Anticommuting sets for a cluster–Ising model on a star with four arms

Each site has a spin ½ with Pauli matrices X, Y, Z, and a string is a product of these. Enclose the lowest eigenvalue E₀ of
  (a) H = −2X₁Z₂Z₃Z₄Z₅ − 2Z₁X₂ − 2Z₁X₃ − 2Z₁X₄ − 2Z₁X₅ + Z₁Z₂ + Z₁Z₃ + Z₁Z₄ + Z₁Z₅
  (b) H = −4X₁Z₂Z₃Z₄Z₅ − 4Z₁X₂ − 4Z₁X₃ − 4Z₁X₄ − 4Z₁X₅ + X₁X₂ + X₁X₃ + X₁X₄ + X₁X₅

Bounds are rounded outwards (lower ones down, upper ones up). Percentages come from the rounded numbers as printed.

(a) Giving each term its own lowest eigenvalue, E₀ ≥ −14. These terms anticommute:
  X₁Z₂Z₃Z₄Z₅ with Z₁Z₂, Z₁Z₃, Z₁Z₄, Z₁Z₅
  Z₁X₂ with Z₁Z₂
  Z₁X₃ with Z₁Z₃
  Z₁X₄ with Z₁Z₄
  Z₁X₅ with Z₁Z₅
A sum Σ aP of mutually anticommuting strings squares to Σ a², so it is at least −√(Σ a²). Splitting the terms into such groups,
  Z₁Z₂ − 2X₁Z₂Z₃Z₄Z₅ ≥ −√(1 + 4) = −√5
  −2Z₁X₃ + Z₁Z₃ ≥ −√(4 + 1) = −√5
  −2Z₁X₄ + Z₁Z₄ ≥ −√(4 + 1) = −√5
  −2Z₁X₅ + Z₁Z₅ ≥ −√(4 + 1) = −√5
  −2Z₁X₂ ≥ −2
and E₀ ≥ −2 − 4√5 ≥ −10.9443.

Putting a = ⟨P⟩ gives Σ⟨P⟩² ≤ 1 on any such set. These inequalities can be added with weights, even where the sets overlap. The weighted sets
  4 × {Z₁X₂, Z₁Z₂}
  4 × {Z₁X₃, Z₁Z₃}
  4 × {Z₁X₄, Z₁Z₄}
  4 × {Z₁X₅, Z₁Z₅}
  1 × {X₁Z₂Z₃Z₄Z₅, Z₁Z₂}
  1 × {X₁Z₂Z₃Z₄Z₅, Z₁Z₃}
  1 × {X₁Z₂Z₃Z₄Z₅, Z₁Z₄}
  1 × {X₁Z₂Z₃Z₄Z₅, Z₁Z₅}
add up to 4⟨X₁Z₂Z₃Z₄Z₅⟩² + 4⟨Z₁X₂⟩² + 4⟨Z₁X₃⟩² + 4⟨Z₁X₄⟩² + 4⟨Z₁X₅⟩² + 5⟨Z₁Z₂⟩² + 5⟨Z₁Z₃⟩² + 5⟨Z₁Z₄⟩² + 5⟨Z₁Z₅⟩² ≤ 20. By Cauchy–Schwarz, with each squared coupling divided by its coefficient in that sum,
  ⟨H⟩² ≤ 20·(4/4 + 4/4 + 4/4 + 4/4 + 4/4 + 1/5 + 1/5 + 1/5 + 1/5) = 116,
so E₀ ≥ −2√29 ≥ −10.7704.

For an upper bound, start from the state with Z₁X₂ = Z₁X₃ = Z₁X₄ = Z₁X₅ = X₁Z₂Z₃Z₄Z₅ = 1. With c = cos θ and s = sin θ, U = exp(iθG/2) has U†PU = cP + i·sPG if P anticommutes with G. Apply U in turn for
  G = Y₂, c₁ = 24/25, s₁ = −7/25
  G = Y₅, c₂ = 24/25, s₂ = −7/25
  G = Y₄, c₃ = 24/25, s₃ = −7/25
  G = Y₃, c₄ = 24/25, s₄ = −7/25
Only products of the fixed strings have nonzero means in the starting state, so ⟨X₁Z₂Z₃Z₄Z₅⟩ = c₁c₂c₃c₄ = 331776/390625, ⟨Z₁X₂⟩ = c₁ = 24/25, ⟨Z₁X₃⟩ = c₄ = 24/25, ⟨Z₁X₄⟩ = c₃ = 24/25, ⟨Z₁X₅⟩ = c₂ = 24/25, ⟨Z₁Z₂⟩ = s₁ = −7/25, ⟨Z₁Z₃⟩ = s₄ = −7/25, ⟨Z₁Z₄⟩ = s₃ = −7/25, ⟨Z₁Z₅⟩ = s₂ = −7/25. This gives ⟨H⟩ = −2·(331776/390625) − 2·(24/25) − 2·(24/25) − 2·(24/25) − 2·(24/25) − 7/25 − 7/25 − 7/25 − 7/25 ≤ −10.4986.

Hence −10.7704 ≤ E₀ ≤ −10.4986, a gap of 2.6% of the trial energy's depth below the spectrum's mean (at 0). Numerically (uncertified) E₀ ≈ −10.5143, so the lower bound has 94% of the slack. In the numerical ground state the sets have Σ⟨P⟩² ≈ 1.00, 1.00, 1.00, 1.00, 0.84, 0.84, 0.84, 0.84. Equality in the bound would need, among other things, ⟨Z₁Z₂⟩ ≈ −0.37, ⟨Z₁Z₃⟩ ≈ −0.37 and ⟨Z₁Z₄⟩ ≈ −0.37, where that state has −0.26, −0.26 and −0.26.

(b) Term by term, E₀ ≥ −24. These terms anticommute:
  X₁Z₂Z₃Z₄Z₅ with X₁X₂, X₁X₃, X₁X₄, X₁X₅
  Z₁X₂ with X₁X₂, X₁X₃, X₁X₄, X₁X₅
  Z₁X₃ with X₁X₂, X₁X₃, X₁X₄, X₁X₅
  Z₁X₄ with X₁X₂, X₁X₃, X₁X₄, X₁X₅
  Z₁X₅ with X₁X₂, X₁X₃, X₁X₄, X₁X₅
Grouping the terms,
  X₁X₂ − 4Z₁X₂ ≥ −√(1 + 16) = −√17
  X₁X₃ − 4Z₁X₃ ≥ −√(1 + 16) = −√17
  X₁X₄ − 4Z₁X₄ ≥ −√(1 + 16) = −√17
  X₁X₅ − 4Z₁X₅ ≥ −√(1 + 16) = −√17
  −4X₁Z₂Z₃Z₄Z₅ ≥ −4
and E₀ ≥ −4 − 4√17 ≥ −20.4925.

The weighted sets
  4 × {Z₁X₂, X₁X₂}
  4 × {Z₁X₃, X₁X₃}
  1 × {Z₁X₄, X₁X₂}
  1 × {Z₁X₄, X₁X₃}
  2 × {Z₁X₄, X₁X₄}
  4 × {Z₁X₅, X₁X₅}
  3 × {X₁Z₂Z₃Z₄Z₅, X₁X₄}
  1 × {X₁Z₂Z₃Z₄Z₅, X₁X₅}
add up to 4⟨X₁Z₂Z₃Z₄Z₅⟩² + 4⟨Z₁X₂⟩² + 4⟨Z₁X₃⟩² + 4⟨Z₁X₄⟩² + 4⟨Z₁X₅⟩² + 5⟨X₁X₂⟩² + 5⟨X₁X₃⟩² + 5⟨X₁X₄⟩² + 5⟨X₁X₅⟩² ≤ 20. By Cauchy–Schwarz,
  ⟨H⟩² ≤ 20·(16/4 + 16/4 + 16/4 + 16/4 + 16/4 + 1/5 + 1/5 + 1/5 + 1/5) = 416,
so E₀ ≥ −4√26 ≥ −20.3961.

For an upper bound, start from the state with Z₁X₂ = Z₁X₃ = Z₁X₄ = Z₁X₅ = X₁Z₂Z₃Z₄Z₅ = 1. Apply U for
  G = Y₁, c₁ = 40/41, s₁ = 9/41
Then ⟨X₁Z₂Z₃Z₄Z₅⟩ = ⟨Z₁X₂⟩ = ⟨Z₁X₃⟩ = ⟨Z₁X₄⟩ = ⟨Z₁X₅⟩ = c₁ = 40/41, ⟨X₁X₂⟩ = ⟨X₁X₃⟩ = ⟨X₁X₄⟩ = ⟨X₁X₅⟩ = −s₁ = −9/41. This gives ⟨H⟩ = −4·(40/41) − 4·(40/41) − 4·(40/41) − 4·(40/41) − 4·(40/41) − 9/41 − 9/41 − 9/41 − 9/41 = −836/41 ≤ −20.3902.

Hence −20.3961 ≤ E₀ ≤ −20.3902, a gap of 0.029% of the trial energy's depth below the spectrum's mean (at 0). Numerically E₀ ≈ −20.39608, so the upper bound has all of the slack, but for rounding.